Choosing operators to bound an ionization energy: one C–S π bond and one lone pair of the molecule [SiH3]C=S with the three bonds at C each 32° out of plane

The molecule CH₄SSi (SMILES [SiH3]C=S), with the three bonds at C each 32° out of plane. Bond lengths in Å: C–S 1.62. We keep 4 electrons in 3 atom-centred combinations of RHF/6-31G orbitals, and freeze the other 36. They are 1 = sp(C), 2 = p(S), 3 = p′(S).

Let a_p and b_p remove an up and a down electron from orbital p, and E_pq = a_p†a_q + b_p†b_q. Then H = Σ h_pq E_pq + ½ Σ (pq|rs) (E_pq E_rs − δ_qr E_ps) is defined by these rounded integrals, with h_pq = h_qp and (pq|rs) = (qp|rs) = (rs|pq). Any others are set to zero. That can drop small repulsion integrals, apart from their mean field, which we add to h. With that and the rounding, this H is only a model of the active space. Energies are in millihartree.
h11 = −1275, h22 = −1540, h33 = −1542, h12 = −110, h13 = 5, h23 = 6
(11|11) = 620, (11|22) = 279, (11|33) = 265, (22|22) = 467, (22|33) = 419, (33|33) = 478
(12|12) = 6, (23|23) = 26
(11|12) = −18, (22|12) = −6, (33|12) = −6

Let E₁ be the lowest energy of this finite-basis H for 4 electrons with total spin 0 (sector 1), and E₂ that for 3 electrons with total spin 1/2 (sector 2), in the same orbitals. To bound E₂ − E₁ we need both energies from both sides. ⟨H⟩ is linear in the moments γ_pq = ⟨E_pq⟩ and Γ(pq|rs) = ⟨E_pq E_rs⟩ − δ_qr γ_ps, the spin-free one- and two-electron reduced density matrices (RDMs). As H is real, we can take the state to be real, with γ_pq = γ_qp and Γ(pq|rs) = Γ(rs|pq) = Γ(qp|sr). Minimizing ⟨H⟩ over all values of the moments that meet a chosen set of necessary conditions is a semidefinite program, and gives a lower bound (the variational 2-RDM method, or bootstrap).

Our operators are the excitations E_pq, the triplet excitations M_pq = √6 b_p†a_q, the singlet pairs S_pq = b_q a_p + b_p a_q, the triplet pairs T_pq = √6 a_q a_p, the hole pairs S† and T†, and c_p = √2 a_p and c†. The square roots only clear fractions. Averaging a state over all directions of its spin leaves γ and Γ unchanged, so we always do so, for trial states too. Then γ and Γ determine the averages of our operators' products. Normal ordering gives
⟨E_pq†E_rs⟩ = δ_pr γ_qs + Γ(qp|rs)
⟨M_pq†M_rs⟩ = 3δ_pr γ_qs − Γ(qp|rs) − 2Γ(qs|rp)
⟨S_pq†S_rs⟩ = Γ(pr|qs) + Γ(ps|qr)

The N-representability conditions that we impose are:
- Sum rules, two for the number of electrons and one for the total spin: in sector 1, Σ γ_pp = 4, Σ_r Γ(pq|rr) = 3γ_pq and Σ_r Γ(pr|rq) = 0, and in sector 2, Σ γ_pp = 3, Σ_r Γ(pq|rr) = 2γ_pq and Σ Γ(pq|qp) = 0.
- Box bounds: 0 ≤ γ_pp ≤ 2, 0 ≤ Γ(pp|qq) ≤ 4, and any other γ is within ±1 and Γ within ±2.
- ⟨A†A⟩ ≥ 0 for each single operator A above.
- The square O†O has ⟨O†O⟩ ≥ 0 for every real combination O of the operators in a chosen basis, so that their moment matrix ⟨A†B⟩ is positive semidefinite. It has a block for each type of operator, and the constant 1 counts as type E. Complete blocks give the P (S, T), Q (S†, T†) and G (E, M) conditions. With only two holes, as in sector 1, Q alone would already be exact.

This H is small enough to diagonalize, so we do that first. To make a trial state for each sector, we take the main kets of its exact lowest state, and optimize and round their amplitudes. Each trial state, which we don't normalize, gives an upper bound. In its kets, pq creates the singlet pair a_p†b_q† + a_q†b_p†, pp creates a_p†b_p†, and a lone p creates a_p†.
ψ₁ = 100|12 33⟩ + 69|22 33⟩ + 57|11 33⟩ − 3|11 22⟩
Its energy is U₁ ≈ −3961.839, and its correlation energy, counted from the determinant of its most occupied natural orbitals, is 30. The orbitals hold 0.95, 1.05 and 2.00 electrons.

ψ₂ = 100|12 3⟩ + 95|22 3⟩ + 38|11 3⟩ + 12|23 1⟩ + 8|33 2⟩ + 7|33 1⟩
Its energy is U₂ ≈ −3582.309, and its correlation energy, counted from the determinant of its most occupied natural orbitals, is 24. The orbitals hold 0.73, 1.26 and 1.00 electrons, each rounded separately. We also solve each sector with complete blocks beforehand, and use those bounds and the exact energies to decide when to stop.

Each sector's gap is its U minus its lower bound, a gain is a rise of that bound, and the window on E₂ − E₁ is the sum of the two gaps. We use one basis for both sectors. We start with these operators in the basis:
Complete blocks: S†, T†
The bounds are then −3961.873 and −3630.2.

At each step we look for single operators or groups of up to three that would rule out either sector's minimizer, and shortlist them by cheap estimates that use the trial states. We try each candidate by solving both sectors again, and keep the one that narrows the window most per operator. Those that we show or work through are picked afterwards: the winner, the best for each sector alone, and a sample that favours the better ones. We give each with the lowest eigenvalue that its block would have at each sector's minimizer. It can gain only where that is negative. Choices are made before rounding, and ties or very near ties are broken arbitrarily. Gains, losses and computed bounds follow from the rounded gaps, so a very small gain or loss shows as zero. Moments, matrix entries, weights and other diagnostics are each rounded from unrounded values, so they can disagree in the last digits, or show as zero when small. Numbers are computed in floating point unless they are called proved. Proved bounds are rounded outwards, and their differences come from the printed numbers. By the minimizer we mean the optimal moments, taken near their analytic centre if they aren't unique.

The dual solution is a certificate: it writes ⟨H⟩ as the bound plus nonnegative terms, such as weighted squares. A term's slack is its value in ψ, so the slacks add up to the gap and show where the bound, or ψ, falls short. In a tight certificate, an operator's square can therefore have a large weight only if the operator nearly annihilates ψ. A certificate's split into squares isn't unique, so squares that we quote in different places can come from different splits.

Step 1. The gaps are 0.034 and 47.9. We try 10 candidates, and show 6.
Sector 2. Terms with most slack, taking at most one from each block: the square of S11† − 0.7 S22† + 0.12 S33† + 0.05 S23† + … with weight 27 has 20; 81Γ(11|11) has 8; the square of S11 with weight 41 has 8.
Sector 2. The off-diagonal moments that lower the minimizer's energy most, relative to ψ₂, are Γ(11|12) = 0.55 (0.25 in ψ₂; coefficient −36 in ⟨H⟩, counting every term with this moment), γ12 = 0.92 (0.88 in ψ₂; coefficient −220 in ⟨H⟩) and γ23 = −0.39 (−0.05 in ψ₂; coefficient 12 in ⟨H⟩).
The minimizer in sector 2 has Γ(11|12) = 0.55 (0.25 in ψ₂; coefficient −36 in ⟨H⟩), γ11 = 0.90, Γ(11|11) = 0, Γ(11|22) = 0.69 and Γ(12|21) = 0.69. For O = M21 + 0.6 M11,
⟨O†O⟩ = [3γ11 − 2Γ(11|22) − Γ(12|21)] + 0.36[3γ11 − 3Γ(11|11)] − 3.6Γ(11|12) = 0.63 + 0.97 − 1.98 = −0.38, against 0.10 in ψ₂.
add | eigenvalue in sector 1 | in sector 2 | gain in sector 1 | in sector 2
M11, M21 | 0.0001 | −0.28 | 0.000 | 6.9
M13, M21, M22 | 0 | −1.0 | 0.000 | 14.7
M21, M22 | 0 | −0.69 | 0.000 | 13.6
S11, S12 | 0.0011 | −0.61 | 0.000 | 37.1
S11, S22 | 0.0016 | −0.24 | 0.000 | 13.1
S23, S33 | 1.1 | −0.69 | 0.000 | 1.6
We keep S11 and S12. To see why S11 and S12 go together, note that S11|11 3⟩ = S12|12 3⟩. These kets have amplitudes 38 and 100 in ψ₂, so they cancel in S11 − 0.38 S12. Its square averages to 0.0007 in ψ₂, against 0.20 for S11 alone. The new certificate in sector 2 has S12 in the square of S11 − 0.34 S12, with weight 94.

Step 2. The gaps are 0.034 and 10.83. We try 8 candidates.
Sector 2. Slack in each block or other part of the certificate, leaving out any that rounds to zero: single operators 0.8, S 0.5, S† 4.5, T† 5.0.
The minimizer in sector 2 has γ22 = 1.17 (1.26 in ψ₂), Γ(11|22) = 0.71 (0.63 in ψ₂), Γ(12|21) = 0.71 (0.61 in ψ₂; coefficient 6 in ⟨H⟩), γ11 = 0.76, γ12 = 0.89, Γ(11|11) = 0.08 and Γ(11|12) = 0.24. For O = M12 − 0.8 M11,
⟨O†O⟩ = [3γ22 − 2Γ(11|22) − Γ(12|21)] + 0.64[3γ11 − 3Γ(11|11)] − 1.6[3γ12 − 3Γ(11|12)] = 1.38 + 1.31 − 3.12 = −0.43, against 0.11 in ψ₂.
add | eigenvalue 1 | eigenvalue 2 | gain 1 | gain 2
E31, E32 | 0.0008 | −0.17 | 0.000 | 3.30
M11, M12 | 0.0007 | −0.28 | 0.000 | 4.00
M11, M22, M31 | 0 | −0.91 | 0.000 | 0.81
S13 | 0.0010 | −0.65 | 0.000 | 0.80
S13, S23 | 0.0010 | −1.1 | 0.000 | 2.33
S22 | 0.0010 | −0.16 | 0.000 | 1.70
S23 | 0.0010 | −0.28 | 0.000 | 0.53
S33 | 0.0006 | −0.49 | 0.000 | 1.91
We keep M11 and M12. The operator M12 − 1.3 M11 takes an electron from the antibonding combination of p(S) and sp(C), φ2 − 1.3φ1 (where φ_p is orbital p), which holds only 0.08 electrons. So its square averages to only 0.21 in ψ₂, against 1.9 for M12 alone. The new certificate in sector 2 has M12 in the square of M12 − 0.93 M11, with weight 21, and its cross terms with M12 supply −116 of the coefficient −220 of γ12 in ⟨H⟩.

Step 3. The gaps are 0.034 and 6.83. We try 15 candidates, and show 6.
Sector 1. Slack by part: S† 0.034.
Sector 1. Terms with most slack: the square of S13† + 0.65 S23† − 0.16 S33† + 0.1 S11† + … with weight 77 has 0.034.
The minimizer in sector 2 has γ23 = −0.34 (−0.05 in ψ₂; coefficient 12 in ⟨H⟩) and Γ(12|31) = 0.80 (−0.03 in ψ₂; coefficient 0 in ⟨H⟩). For A = M12, B = M13 and C = M11,
⟨A†A⟩ = 3γ22 − 2Γ(11|22) − Γ(12|21) = 1.72
⟨A†B⟩ = 3γ23 − 2Γ(11|23) − Γ(12|31) = −1.74, ⟨B†B⟩ = 3γ33 − 2Γ(11|33) − Γ(13|31) = 1.56
⟨A†C⟩ = 3γ12 − 3Γ(11|12) = 1.85, ⟨B†C⟩ = 3γ13 − 3Γ(11|13) = 1.54, ⟨C†C⟩ = 3γ11 − 3Γ(11|11) = 1.99
So O = A + B − 0.9C has ⟨O†O⟩ = −4.7, against 1.9 in ψ₂.
add | eigenvalue 1 | eigenvalue 2 | gain 1 | gain 2
E31, E32 | 0.0008 | −0.16 | 0.000 | 1.88
M13 | 0 | −1.7 | 0.000 | 0.40
M21 | 0.0001 | −0.027 | 0.000 | 0.03
M23 | 0.0001 | −1.0 | 0.000 | 0.39
S13, S23, S33 | 0.0005 | −1.2 | 0.000 | 2.12
S33 | 0.0006 | −0.23 | 0.000 | 0.63
We keep E31 and E32. The operator E32 − 1.3 E31 takes an electron from the antibonding combination of p(S) and sp(C), φ2 − 1.3φ1, which holds only 0.08 electrons. So its square averages to only 0.11 in ψ₂, against 0.52 for E32 alone. The new certificate in sector 2 has E32 in the square of E32 − 0.87 E31, with weight 13.

Step 4. The gaps are 0.034 and 4.95. We try 18 candidates, and show 10.
The minimizer in sector 2 has Γ(12|31) = −0.75 (−0.03 in ψ₂; coefficient 0 in ⟨H⟩), γ11 = 0.74, γ12 = 0.88, γ22 = 1.26, Γ(12|21) = 0.61, Γ(12|32) = 0.12, Γ(13|31) = −0.14, Γ(13|32) = −0.36 and Γ(23|32) = −0.80. For O = E31 − 0.8 E32 + 0.5 E21,
⟨O†O⟩ = [γ11 + Γ(13|31)] + 0.64[γ22 + Γ(23|32)] + 0.25[γ11 + Γ(12|21)] − 1.6[γ12 + Γ(13|32)] + Γ(12|31) − 0.8Γ(12|32) = 0.60 + 0.29 + 0.34 − 0.83 − 0.75 − 0.10 = −0.45, against 0.39 in ψ₂.
add | eigenvalue 1 | eigenvalue 2 | gain 1 | gain 2
E21 | 0.0006 | −0.24 | 0.000 | 0.08
E23 | 0.0004 | −0.0086 | 0.000 | 0.08
E33 | 0.0006 | −0.45 | 0.000 | 0.07
M13 | 0 | −1.1 | 0.000 | 0.06
M22 | 0.0003 | −0.14 | 0.000 | 1.18
M31 | 0.0004 | −0.29 | 0.000 | 0.05
S13, S22 | 0.0009 | −0.60 | 0.000 | 1.30
S22 | 0.0010 | −0.20 | 0.000 | 1.16
S23 | 0.0010 | −0.27 | 0.000 | 0.08
S33 | 0.0006 | −0.12 | 0.000 | 0.14
We keep M22, which flips the spin in p(S). The operator M22 + 0.7 M12 puts an electron into the bonding combination of p(S) and sp(C), φ2 + 0.7φ1, which already holds 1.92 electrons. So its square averages to only 0.20 in ψ₂, against 1.9 for M22 alone. The new certificate in sector 2 has M22 in the square of M12 − 0.78 M11 + 0.18 M22, with weight 18.

Step 5. The gaps are 0.034 and 3.77. We try 18 candidates, and show 5.
The minimizer in sector 2 has γ22 = 1.245 (1.265 in ψ₂) and Γ(11|22) = 0.652 (0.628 in ψ₂). For A = M11, B = M12 and C = M33,
⟨A†A⟩ = 3γ11 − 3Γ(11|11) = 1.947
⟨A†B⟩ = 3γ12 − 3Γ(11|12) = 1.869, ⟨B†B⟩ = 3γ22 − 2Γ(11|22) − Γ(12|21) = 1.797
⟨A†C⟩ = −Γ(11|33) − 2Γ(13|31) = −0.40, ⟨B†C⟩ = −Γ(12|33) − 2Γ(13|32) = −0.12, ⟨C†C⟩ = 3γ33 − 3Γ(33|33) = 2.95
So O = A − B + 0.1C has ⟨O†O⟩ = −0.021, against 0.032 in ψ₂.
add | eigenvalue 1 | eigenvalue 2 | gain 1 | gain 2
E13 | 0.0003 | −0.016 | 0.000 | 0.21
E23 | 0.0004 | −0.029 | 0.000 | 0.28
M33 | 0 | −0.015 | 0.000 | 0.45
S13, S23 | 0.0010 | −0.49 | 0.000 | 0.18
S13, S23, S33 | 0.0005 | −0.67 | 0.000 | 0.56
We keep M33, which flips the spin in p′(S).

Step 6. The gaps are 0.034 and 3.32. We try 18 candidates, and show 9.
Sector 2. Terms with most slack: the square of E32 − 0.87 E31 with weight 16 has 1.0; the square of S23† + 0.49 S13† + 0.43 S33† + 0.36 S22† + … with weight 15 has 1.0.
The minimizer in sector 2 has Γ(11|22) = 0.652 (0.628 in ψ₂) and Γ(12|22) = 0.614 (0.627 in ψ₂; coefficient −12 in ⟨H⟩). For A = M21, B = M22 and C = M33,
⟨A†A⟩ = 3γ11 − 2Γ(11|22) − Γ(12|21) = 0.312
⟨A†B⟩ = 3γ12 − 3Γ(12|22) = 0.789, ⟨B†B⟩ = 3γ22 − 3Γ(22|22) = 1.92
⟨A†C⟩ = −Γ(12|33) − 2Γ(13|32) = −0.13, ⟨B†C⟩ = −Γ(22|33) − 2Γ(23|32) = 0.39, ⟨C†C⟩ = 3γ33 − 3Γ(33|33) = 2.95
So O = A − 0.4B + 0.1C has ⟨O†O⟩ = −0.040, against 0.018 in ψ₂.
add | eigenvalue 1 | eigenvalue 2 | gain 1 | gain 2
E11, E33 | 0.0006 | −0.39 | 0.000 | 0.08
E22 | 0.0006 | −0.039 | 0.000 | 0.04
E23 | 0.0004 | −0.044 | 0.000 | 0.41
M21 | 0 | −0.034 | 0.000 | 0.89
M23 | 0 | −0.49 | 0.000 | 0.04
M31 | 0 | −0.38 | 0.000 | 0.04
S13 | 0.0010 | −0.25 | 0.000 | 0.06
S13, S23, S33 | 0.0005 | −0.68 | 0.000 | 0.79
S33 | 0.0006 | −0.25 | 0.000 | 0.54
We keep M21, which moves an electron from sp(C) to p(S) and flips its spin. Note that M21|11 3⟩ = M22|12 3⟩. These kets have amplitudes 38 and 100 in ψ₂, so they cancel in M21 − 0.38 M22. Its square averages to 0.021 in ψ₂, against 0.32 for M21 alone. The new certificate in sector 2 has M21 in the square of M21 − 0.42 M22 + 0.26 M11 − 0.25 M12 + …, with weight 36, and its cross terms with M21 supply −91 of the coefficient −220 of γ12 in ⟨H⟩.

Step 7. The gaps are 0.034 and 2.431. We try 18 candidates, and show 5.
The minimizer in sector 2 has Γ(22|22) = 0.599 (0.634 in ψ₂), Γ(12|12) = 0.258 (0.254 in ψ₂; coefficient 6 in ⟨H⟩) and Γ(11|11) = 0.101. For O = S11 − 0.4 S22,
⟨O†O⟩ = 2Γ(11|11) + 0.32Γ(22|22) − 1.6Γ(12|12) = 0.202 + 0.192 − 0.413 = −0.019, against 0 in ψ₂.
add | eigenvalue 1 | eigenvalue 2 | gain 1 | gain 2
1 | 0.0006 | −0.018 | 0.000 | 0.006
M31, M32 | 0 | −0.45 | 0.000 | 0.518
M32 | 0 | −0.038 | 0.000 | 0.021
S22 | 0.0010 | −0.024 | 0.000 | 0.909
S33 | 0.0006 | −0.12 | 0.000 | 0.332
We keep S22, which takes a singlet pair from p(S). Note that S11|11 3⟩ = S22|22 3⟩. These kets have amplitudes 38 and 95 in ψ₂, so they cancel in S11 − 0.4 S22. Its square averages to 0 in ψ₂, against 0.20 for S11 alone. The new certificate in sector 2 has S22 in the square of S11 − 0.33 S22 − 0.08 S12, with weight 74.

Step 8. The gaps are 0.034 and 1.522. We try 17 candidates, and show 9.
Sector 2. Off the diagonal, the energy is lowered most by Γ(23|32) = −0.78 (−0.74 in ψ₂; coefficient 26 in ⟨H⟩), Γ(23|23) = −0.028 (0.000 in ψ₂; coefficient 26 in ⟨H⟩) and γ23 = −0.10 (−0.05 in ψ₂; coefficient 12 in ⟨H⟩).
The minimizer in sector 2 has Γ(11|13) = −0.15 (−0.01 in ψ₂; coefficient 0 in ⟨H⟩) and Γ(13|32) = −0.372 (−0.405 in ψ₂; coefficient 0 in ⟨H⟩). For A = E31, B = E32, C = E11 and D = E22,
⟨A†A⟩ = γ11 + Γ(13|31) = 0.548
⟨A†B⟩ = γ12 + Γ(13|32) = 0.504, ⟨B†B⟩ = γ22 + Γ(23|32) = 0.473
⟨A†C⟩ = Γ(11|13) = −0.146, ⟨B†C⟩ = Γ(11|23) = 0.003, ⟨C†C⟩ = γ11 + Γ(11|11) = 0.85
⟨A†D⟩ = Γ(13|22) = 0.06, ⟨B†D⟩ = Γ(22|23) = −0.10, ⟨C†D⟩ = Γ(11|22) = 0.64, ⟨D†D⟩ = γ22 + Γ(22|22) = 1.88
So O = A − B + 0.3C − 0.2D has ⟨O†O⟩ = −0.066, against 0.14 in ψ₂.
add | eigenvalue 1 | eigenvalue 2 | gain 1 | gain 2
E11 | 0.0007 | −0.0072 | 0.000 | 0.002
E11, E22 | 0.0006 | −0.032 | 0.000 | 0.010
E13 | 0.0003 | −0.0044 | 0.000 | 0.001
E22 | 0.0006 | −0.0019 | 0.000 | 0.000
M23 | 0 | −0.10 | 0.000 | 0.212
S13 | 0.0009 | −0.14 | 0.000 | 0.299
S23 | 0.0009 | −0.094 | 0.000 | 0.153
S23, S33 | 0.0002 | −0.29 | 0.000 | 0.641
S33 | 0.0004 | −0.17 | 0.000 | 0.353
We keep S33, which takes a singlet pair from p′(S).

Step 9. The gaps are 0.034 and 1.169. We try 14 candidates, and show 8.
The minimizer in sector 2 has Γ(13|33) = −0.16 (−0.04 in ψ₂; coefficient 0 in ⟨H⟩), Γ(11|33) = 0.74, Γ(13|31) = −0.19 and Γ(33|33) = 0.00. For O = S33 + 0.5 S13,
⟨O†O⟩ = 2Γ(33|33) + 0.25[Γ(11|33) + Γ(13|31)] + 2Γ(13|33) = 0.000 + 0.138 − 0.320 = −0.182, against 0.058 in ψ₂.
add | eigenvalue 1 | eigenvalue 2 | gain 1 | gain 2
1 | 0.0006 | −0.00028 | 0.000 | 0.000
E12 | 0.0008 | −0.017 | 0.000 | 0.002
E22, E33 | 0.0006 | −0.13 | 0.000 | 0.011
M13 | 0 | −0.21 | 0.000 | 0.134
M31 | 0 | −0.073 | 0.000 | 0.048
M32 | 0 | −0.032 | 0.000 | 0.040
S13 | 0.0002 | −0.18 | 0.000 | 0.330
S23 | 0.0002 | −0.15 | 0.000 | 0.288
We keep S13, which takes a singlet pair from sp(C) and p′(S). Note that S33|33 2⟩ = −2 S13|12 3⟩. These kets have amplitudes 8 and 100 in ψ₂, so they cancel in S33 + 0.16 S13. Its square averages to 0.0024 in ψ₂, against 0.016 for S33 alone. The new certificate in sector 2 has S13 in the square of S11 + 0.57 S33 − 0.23 S12 + 0.07 S13 + …, with weight 14.

With 12 operators added, the gaps are 0.034 and 0.839. We stop here, because little is left to gain in this way. Complete blocks would leave 0.034 and 0.510.

The sum-of-squares certificate for the conditions that we chose, rounded to rational numbers and verified in exact arithmetic, proves E₁ ≥ −3961.873. These are some of its main squares:
weight | operator | slack
131 | S33† + 0.05 S22† + … | 0.0004
92 | S11† + 0.68 S12† − 0.03 S13† + … | 0.0003
62 | S22† + 0.57 S12† + … | 0.0001
40 | M21 − 0.51 M22 + 0.09 M11 − 0.05 M12 | <0.0001

The sum-of-squares certificate for the conditions that we chose, rounded to rational numbers and verified in exact arithmetic, proves E₂ ≥ −3583.149. These are some of its main squares:
weight | operator | slack
107 | S11 − 0.27 S22 − 0.14 S12 + … | 0.004
29 | M21 − 0.91 M12 − 0.68 M22 + 0.65 M11 + … | 0.43
15 | S11† + 0.75 S12† − 0.6 S22† − 0.1 S13† + … | 0.02
1.7 | S23† − 0.72 S22† + 0.42 S13† − 0.22 S12† | 0.06

With the trial states, we have proved −3961.873 ≤ E₁ ≤ −3961.838 and −3583.149 ≤ E₂ ≤ −3582.309, and so 378.689 ≤ E₂ − E₁ ≤ 379.564. In particular, sector 1 is the lower. This holds for this rounded H, and is not a bound for the real molecule. Our earlier diagonalization gave E₂ − E₁ ≈ 379.537.